Frustrating spins 1/2 on an 11-site fragment of the face-centred cubic lattice

All 11 sites have spin s = 1/2. H = Σ J Sᵢ·Sⱼ over 20 bonds:
J = 3 on 8–9, 9–10
J = 1 on 1–8, 2–8, 3–8, 4–10, 5–10, 6–10, 7–8, 10–11
J = x on 1–2, 1–7, 2–3, 2–7, 3–9, 4–5, 4–9, 5–6, 5–11, 6–11
As x rises from 0, bound the first point x* at which the ground state's total spin changes.

Bounds are rounded outwards (lower ones down, upper ones up), and the intercepts and slopes of the states' lines are rounded up. Percentages come from the printed bounds.

Write H = A + xB. For x ≤ 0, Lieb–Mattis applies to the sublattices {1…7,9,11} and {8,10}, of spins 9×1/2 = 9/2 and 2×1/2 = 1, so S = 7/2. Let E be the lowest energy with S = 7/2, and F that of the other 5 sectors. Certified diagonalization (<0.1 s) gives, at x = 0:
S | multiplets | energy ≥ | slope ⟨B⟩ ≤
1/2 | 132 | −4.324 | 2.102
3/2 | 165 | −4.589 | 2.195
5/2 | 110 | −4.835 | 2.291
7/2 | 44 | −5.066 | 2.389
9/2 | 10 | −2.001 | 2.157
11/2 | 1 | 3.499 | 2.501

Split B into solvable pieces, with S(…) summing spins:
  0.5 S(1,2,7)² ≥ 0.5×(1/2)×(3/2) = 0.375; likewise S(5,6,11)²
  S₃·S(2,9) ≥ −(1/2)×(1 + 1) = −1; likewise S₄·S(5,9)
Subtract the squares' s(s+1) terms, 3×0.75 = 2.25. So B ≥ 2×0.375 − 2×1 − 2.25 = −3.5. By Weyl, F ≥ −4.835 − 3.5x while E's state at x = 0 gives E ≤ −5.065 + 2.389x, so x* ≥ 0.23/5.889 ≥ 0.0390.

E and F are concave, so they lie above their chords and below their states' lines ⟨A⟩ + x⟨B⟩. The spin holds while one of E's lines is under F's chords, and has changed once one of F's lines is under E's chords. A coarse scan first finds the spin changed at x = 0.5, so start there.
x = 0.5: E ≥ −3.881 with line −5.053 + 2.346x, and F ≥ −5.053 (S = 3/2) with line −4.167 − 1.77x.
  −5.065 + 2.389x minus F's chord is −0.23 at 0 and 1.1825 at 0.5, so x* ≥ 0.5×0.23/1.4125 ≥ 0.081.
  −4.167 − 1.77x minus E's chord is 0.899 at 0 and −1.171 at 0.5, so x* ≤ 0.5×0.899/2.07 ≤ 0.22.
x = 0.15: E ≥ −4.708 with line −5.064 + 2.379x, and F ≥ −4.576 (S = 5/2) with line −4.625 + 0.331x.
  [0, 0.15] is safe: at worst, at 0.15, −4.707 < −4.576.
  −5.064 + 2.379x minus F's chord is −0.13115 at 0.15 and 1.1785 at 0.5, so x* ≥ 0.15 + 0.35×0.13115/1.30965 ≥ 0.185.
  −4.625 + 0.331x minus E's chord is 0.13265 at 0.15 and −0.5785 at 0.5, so x* ≤ 0.15 + 0.35×0.13265/0.71115 ≤ 0.216.
x = 0.23: E ≥ −4.518 with line −5.063 + 2.372x, and F ≥ −4.579 (S = 3/2) with line −4.179 − 1.736x.
  −5.063 + 2.372x minus F's chord is −0.1312 at 0.15 and 0.06156 at 0.23, so x* ≥ 0.15 + 0.08×0.1312/0.19276 ≥ 0.204.
  −4.625 + 0.331x minus E's chord is 0.13265 at 0.15 and −0.03087 at 0.23, so x* ≤ 0.15 + 0.08×0.13265/0.16352 ≤ 0.215.
x = 0.21: E ≥ −4.5653 with line −5.0636 + 2.3735x, and F ≥ −4.5565 (S = 5/2) with line −4.6201 + 0.3036x.
  [0.15, 0.21] is safe: at worst, at 0.21, −4.565 < −4.557.
  −5.0636 + 2.3735x minus F's chord is −0.008665 at 0.21 and 0.061305 at 0.23, so x* ≥ 0.21 + 0.02×0.008665/0.06997 ≥ 0.2124.
  −4.6201 + 0.3036x minus E's chord is 0.008956 at 0.21 and −0.032272 at 0.23, so x* ≤ 0.21 + 0.02×0.008956/0.041228 ≤ 0.2144.
x = 0.215: E ≥ −4.5534 with line −5.0635 + 2.3731x, and F ≥ −4.555 (S = 5/2) with line −4.62 + 0.303x.
  −5.0636 + 2.3735x minus F's chord is −0.008665 at 0.21 and 0.0017025 at 0.215, so x* ≥ 0.21 + 0.005×0.008665/0.0103675 ≥ 0.2141.
  −4.62 + 0.303x minus E's chord is 0.00893 at 0.21 and −0.001455 at 0.215, so x* ≤ 0.21 + 0.005×0.00893/0.010385 ≤ 0.2143.

So 0.2141 ≤ x* ≤ 0.2143. The width is 0.093% of the lower end, and Weyl's bound reached 18% of that end. To first order in x, S = 5/2 would cross at (−4.835 + 5.066)/(2.389 − 2.291) ≈ 2.36. Classical spins start to cant near 0.242. Further diagonalization finds a ground state with S = 5/2 at x = 0.215; S = 3/2 at x = 0.5; S = 1/2 at x = 1, 1.5, 2, 3, 5 and 10.